The third S° level of three bosons on a centre of charge 18, by projecting the repulsion

Three identical spinless bosons of unit mass and charge −1 move around a fixed charge Z = 18. In the continuum and in atomic units, H = Σᵢ(pᵢ²/2 − 18/rᵢ) + Σᵢ<ⱼ 1/rᵢⱼ. The sector S° has L = 0 and odd parity, with multiplets at E₁ ≤ E₂ ≤ …. Enclose E₃.

Bounds and ranges are rounded outwards (lower ends down, upper ends up), with the blocks' levels rounded down. The shares kept and each step's gap come from the printed numbers.

Without repulsion the orbitals lie at −162/n², and S° begins with 2p3p4p and 2p3d4d at −68.625; 2p3p5p and 2p3d5d at −64.98. So E₃ ≥ −64.98. As Z → ∞ the third level becomes 96.5% 2p3p5p and 3.5% 2p3d5d. The hydrogenic Slater integrals of 2p3p5p, in units of Z, are F⁰ = 36697/390625, F² = 2022/78125, G⁰ = 96768/9765625, G² = 110592/9765625 for 2p3p; F⁰ = 0.03648, F² = 0.004795, G⁰ = 0.001446, G² = 0.001906 for 2p5p; F⁰ = 0.03256, F² = 0.007868, G⁰ = 0.001575, G² = 0.002081 for 3p5p.

For a projector P on pair functions, Cauchy–Schwarz gives 1/r₁₂ ≥ P(P r₁₂ P)⁻¹P (Bazley). With a single function this replaces ⟨1/r₁₂⟩ by 1/⟨r₁₂⟩. At Z = 18 the three pairs of 2p3p5p S° are:
pair | number | ⟨1/r₁₂⟩ | ⟨r₁₂⟩ | share kept
2p3p Pᵉ | 1 | F⁰ − F²/5 − G⁰ + G²/5 = 1.460 | 0.7661 | 89%
2p5p Pᵉ | 1 | F⁰ − F²/5 − G⁰ + G²/5 = 0.6202 | 2.053 | 79%
3p5p Pᵉ | 1 | F⁰ − F²/5 − G⁰ + G²/5 = 0.5369 | 2.165 | 86%
Summed over pairs, that keeps 2.25 of a repulsion of 2.62. With 2p3d5d mixed in, the first-order repulsion is 0.14470Z = 2.60.

Let P cover all pairs from 2p–5p, 3d–5d, so that a boson outside this set feels no repulsion. Lower all omitted orbitals of each l to the first of them, written for instance ≥6p (Fox). This comparison Hamiltonian splits into blocks. The inner block, with all three in the set, has 16 states, starting at −65.75873, −65.34366 and −62.60576. The others have infinitely degenerate levels. Here are the lowest few, one for each symmetry of the core, which is named by its largest component:
2p3p Pᵉ + ≥6p: −57.13258 − 162/36 ≥ −61.63258
2p3d D° + ≥6d: −56.93878 − 162/36 ≥ −61.43878
2p + ≥4f, ≥4f: −40.50000 − 162/16 − 162/16 ≥ −60.75000
3d4d Fᵉ + ≥4f: −27.35327 − 162/16 ≥ −37.47827
No such block undercuts −62.60576, so E₃ ≥ −62.60576.

Next we add hydrogenic shells or compact orbitals r^(l+j) exp(−10.8r), j = 0, 1, …, whose one-boson levels are also replaced by lower bounds. Compact (1,1) means one s and one p in all. At each step E₃ lies above the lesser of the two block columns, and below full CI in the same orbitals, all verified in interval arithmetic. Gaps are relative to 2.54505, the best CI energy's rise above −64.98, and times leave out the integrals and the other moves.
step | added | states | inner block's third level | lowest other block | CI | gap | seconds | other moves tried, and their gaps
1 | 2p–5p, 3d–5d | 16 | −62.60576 | Pᵉ + ≥6p at −61.63258 | −62.34650 | 10% | 0.08 | –
2 | 6p, 6d | 40 | −62.56588 | 2p + ≥4f, ≥4f at −60.75000 | −62.40914 | 6.2% | 0.04 | compact (1,1): 7.5%
3 | compact (1,1) | 56 | −62.51095 | 2p + ≥4f, ≥4f at −60.75000 | −62.41312 | 3.8% | 0.02 | 7p, 7d: 5.2%
4 | compact (2,2,1) | 105 | −62.46302 | 2p + ≥4f, ≥4f at −60.75000 | −62.42139 | 1.6% | 0.03 | 7p, 7d: 3.1%
5 | compact (3,3,2,1) | 191 | −62.44902 | 2p + ≥4f, ≥4f at −60.75000 | −62.42726 | 0.85% | 0.09 | 7p, 7d: 1.1%; 4f: 1.6%
6 | compact (5,4,3,2) | 324 | −62.44135 | 2p + ≥4f, ≥4f at −60.75000 | −62.43087 | 0.41% | 0.1 | 7p, 7d: 0.56%; 4f: 0.82%
7 | compact (7,6,5,4,3) | 928 | −62.43663 | 2p + ≥4f, ≥4f at −60.75000 | −62.43398 | 0.10% | 0.2 | 7p, 7d: 0.25%; 4f: 0.40%
8 | 7p, 7d | 1184 | −62.43620 | 2p + ≥4f, ≥4f at −60.75000 | −62.43470 | 0.059% | 0.2 | 4f: 0.10%
9 | 8p, 8d | 1486 | −62.43608 | 2p + ≥4f, ≥4f at −60.75000 | −62.43487 | 0.048% | 0.2 | 4f: 0.056%
10 | 9p, 9d | 1838 | −62.43602 | 2p + ≥4f, ≥4f at −60.75000 | −62.43493 | 0.043% | 0.3 | 4f: 0.045%
11 | 4f | 2005 | −62.43597 | Pᵉ + ≥10p at −58.67945 | −62.43494 | 0.040% | 0.4 | 10p, 10d: 0.041%
12 | 5f | 2190 | −62.43582 | Pᵉ + ≥10p at −58.67945 | −62.43495 | 0.034% | 0.4 | 10p, 10d: 0.038%
Thus −62.43582 ≤ E₃ ≤ −62.43495, from step 12.

These diagnostics are uncertified, and use unrounded values. The last CI state's repulsion of 2.49 comes mainly from the pair symmetries below. The fourth column is the share that the projection misses in each step's own CI state. The last is how far the third inner level, whichever state that then is, falls if this symmetry's repulsion is dropped.
symmetry | pairs | repulsion | missed at steps 1–12 | fall
Pᵉ | 2.93 | 2.41 | 9.9%, 5.9%, 2.5%, 0.60%, 0.31%, 0.12%, 0.033%, 0.031%, 0.031%, 0.031%, 0.029%, 0.024% | 2.54
D° | 0.07 | 0.0770 | 9.9%, 6.7%, 6.5%, 3.0%, 0.74%, 0.42%, 0.12%, 0.12%, 0.12%, 0.12%, 0.093%, 0.065% | 1.95
In all 6.2×10⁻⁴ is missed, 92% of it in Pᵉ pairs, against a last gap of 0.00087. Traces aside, the CI state (in brackets, the inner block's) has 2.930 (2.930) p and 0.070 (0.070) d bosons, and in unscreened orbitals it includes 92.2% (92.2%) 2p3p5p, 3.4% (3.4%) 2p3d5d, 2.7% (2.7%) 2p3p6p and 0.96% (0.95%) 2p3p4p.

Only a core of unnatural parity couples with a free boson to S°. The S° continuum starts at the lowest Pᵉ level of two bosons, which a separate calculation puts in [−57.05906, −57.05905]. So E₃ is bound by 5.37589 to 5.37677. Step 12's other eigenvalues put E₁ in [−65.60464, −65.60381] and E₂ in [−65.13524, −65.13076]. With the inner block's next level in place of its third, the lower bound on E₄ first clears −62.43495 at step 1, with −62.31080, and reaches −62.09705 at step 12, which proves E₄ − E₃ ≥ 0.33790.

Beyond first order, Δ = E₃ + (361/1800)Z² − 0.14470Z lies in [−0.06042, −0.05955]. Projection and CI at other charges give:
Z = 6 (2p–10p, 3d–9d, 4f–5f + 25 compact): E₃ in [−6.41224, −6.41204], Δ in [−0.06044, −0.06024]
Z = 10 (2p–9p, 3d–9d, 4f–5f + 25 compact): E₃ in [−18.66882, −18.66837], Δ in [−0.06027, −0.05981]